A moment bootstrap for the spinless t–V model on a chain with four-rings, hexagons and four sites per cell at n = 1/2

Spinless fermions move on an infinite one-dimensional lattice with sites A, B, C and D in each cell. Each cell's bonds, with the far end's cell offset in brackets, are of three types:
  α: A–B, C–D
  β: A–C, B–D
  γ: B–D(1), C–A(1)
Each site has three bonds.

  H = Σ_bonds [−t T_ij + V q_i q_j],

with T_ij = c†_i c_j + h.c. and q_i = n_i − ½. Here t = 1 and V = 2. There are n = 1/2 fermions per site, or 2 per cell, and e is the ground-state energy per site. Which families of operators raise the lower bound on e most?

Bounds on e are rounded outwards (lower ones down, upper ones up), and a tiny safety margin can shift even round values. Gaps and percentages come from the rounded bounds.

For any operators O_a, the matrix ⟨O_a† O_b⟩ is positive semidefinite. The expectation values (moments) of a ground state averaged over the symmetries of H, particle–hole included, obey this. So the least energy of all symmetric moments that do, and that have the given density, is a lower bound, which a sum of squares certifies. Sites are named by position, so B1 is site B of cell 1. The equation of motion
  [c(A1), H] = −[c(C0) + c(B1) + c(C1)] + 2 [q(C0) + q(B1) + q(C1)] c(A1)
suggests which O to try.

Positive density matrices on single bonds, kept throughout, give e ≥ −2.2501. At that optimum the amplitudes g = ⟨c†_i c_j⟩ around a site have Σg² = 3 × 0.500² ≈ 0.750, above Pauli's limit ⟨n⟩(1 − ⟨n⟩) = 0.500 × 0.500 ≈ 0.250. Operators are taken from windows: those of radius 0 to 15, counted in bonds, around the sites A0 B0 C0 D0 A1 B1 C1 D1 hold 8, 12, 16, 20, …, 64 and 68 sites. Taking as O every c_i and c†_i in the largest window gives −1.5318. With windows of radius 0, 1, 2, 3, 5, 8, 12 and 15 this bound is −1.5591, −1.5387, −1.5340, −1.5326, −1.5319, −1.5318, −1.5318 and −1.5318.

Upper bounds come from trial states. Uncorrelated sites, filled at random, have energy 0. A Hartree–Fock state (densities that differ by up to 0.73 on equivalent sites) gives e ≤ −1.0676. Matrix-product states of bond dimension 16 and 40 give e ≤ −1.0811 and −1.0814. A gap is the distance from a lower bound to −1.0814, relative to the energy 1.0814 gained over the uncorrelated sites.

Each round now tries every remaining family and keeps the best. One-site operators fill the window of radius 7, and the others that of radius 6, which has 46 bonds. Here a pair i, j is a bond; l is two bonds from i. Adjoints are included. The 6-site ρ is the density matrix of the sites A0 B0 C0 D0 A1 D1. A ground state also has ⟨[H, O]⟩ = 0, which is tried for number-conserving O of low degree whose equation needs no new moments. Trials above a size limit were skipped. Each entry is the rise of the rounded lower bound, in percent of the distance 0.4504 from −1.5318 to the upper bound, and 0 stands for anything under 0.05.
family | new moments at first | round 1 | round 2 | round 3
{n_i, c†_i c_j} | 216 | 67.2 | 1.4 | 0.5
c_i c_j | 86 | 0 | 0 | 0
q_i c_j | 302 | 87.7 | kept | kept
q_i q_j | 85 | 0 | 0 | 0
c†_i c_l | 404 | 0 | 0 | 0
q_i c_l | 619 | 0 | not tried | not tried
6-site ρ | 122 | 85.5 | 4.4 | kept
⟨[H, O]⟩ = 0 | 0 | no equations | 0 | 0.1
Most of what 6-site ρ offered in round 1 is also supplied by q_i c_j. Most of what {n_i, c†_i c_j} offered in round 1 is also supplied by q_i c_j.

In the ladder each row adds to those above it. The last columns are some uncertified means at one optimum. Sums and limits use their unrounded values.
added | moments | largest matrix | seconds for this solve alone | lower bound | gap | T_ij on α | q_i q_j on α | T_ij on β | q_i q_j on β | T_ij on γ | Σg² | Pauli's limit
bonds only | 6 | 2 | <0.1 | −2.2501 | 108% | 1.000 | −0.250 | 1.000 | −0.250 | 1.000 | 0.750 | 0.250
c_i | 69 | 68 | <0.1 | −1.5318 | 42% | 0.467 | −0.250 | 0.467 | −0.250 | 0.629 | 0.208 | 0.250
q_i c_j | 371 | 160 | 0.8 | −1.1368 | 5.1% | 0.396 | −0.161 | 0.396 | −0.161 | 0.485 | 0.137 | 0.250
6-site ρ | 477 | 160 | 0.9 | −1.1169 | 3.3% | 0.392 | −0.153 | 0.392 | −0.153 | 0.497 | 0.139 | 0.250
{n_i, c†_i c_j} | 677 | 160 | 2 | −1.1148 | 3.1% | 0.387 | −0.150 | 0.387 | −0.150 | 0.508 | 0.140 | 0.250
all the others at once | 2370 | 319 | 25 | −1.1040 | 2.1% | 0.379 | −0.154 | 0.379 | −0.154 | 0.487 | 0.131 | 0.250

From the bound −1.1148 after round 3, leaving out 6-site ρ costs 0.0156; c_i costs 0.0128; q_i c_j costs 0.0128; {n_i, c†_i c_j} costs 0.0021.

The gap 0.0226 of the best bound splits among the terms of H by the difference of their uncertified means:
term | coefficient per site | mean in the bound | in the best trial state | part of the gap
T_ij on α bonds | −0.5 | 0.3794 | 0.3907 | −0.006
q_i q_j on α bonds | 1 | −0.1541 | −0.1403 | 0.014
T_ij on β bonds | −0.5 | 0.3794 | 0.3907 | −0.006
q_i q_j on β bonds | 1 | −0.1541 | −0.1403 | 0.014
T_ij on γ bonds | −0.5 | 0.4866 | 0.4975 | −0.005
q_i q_j on γ bonds | 1 | −0.1731 | −0.1614 | 0.012

Result: −1.1040 ≤ e ≤ −1.0814, a gap of 2.1%. The best mean-field energy found, −1.0676, is too high by 0.0138 to 0.0364.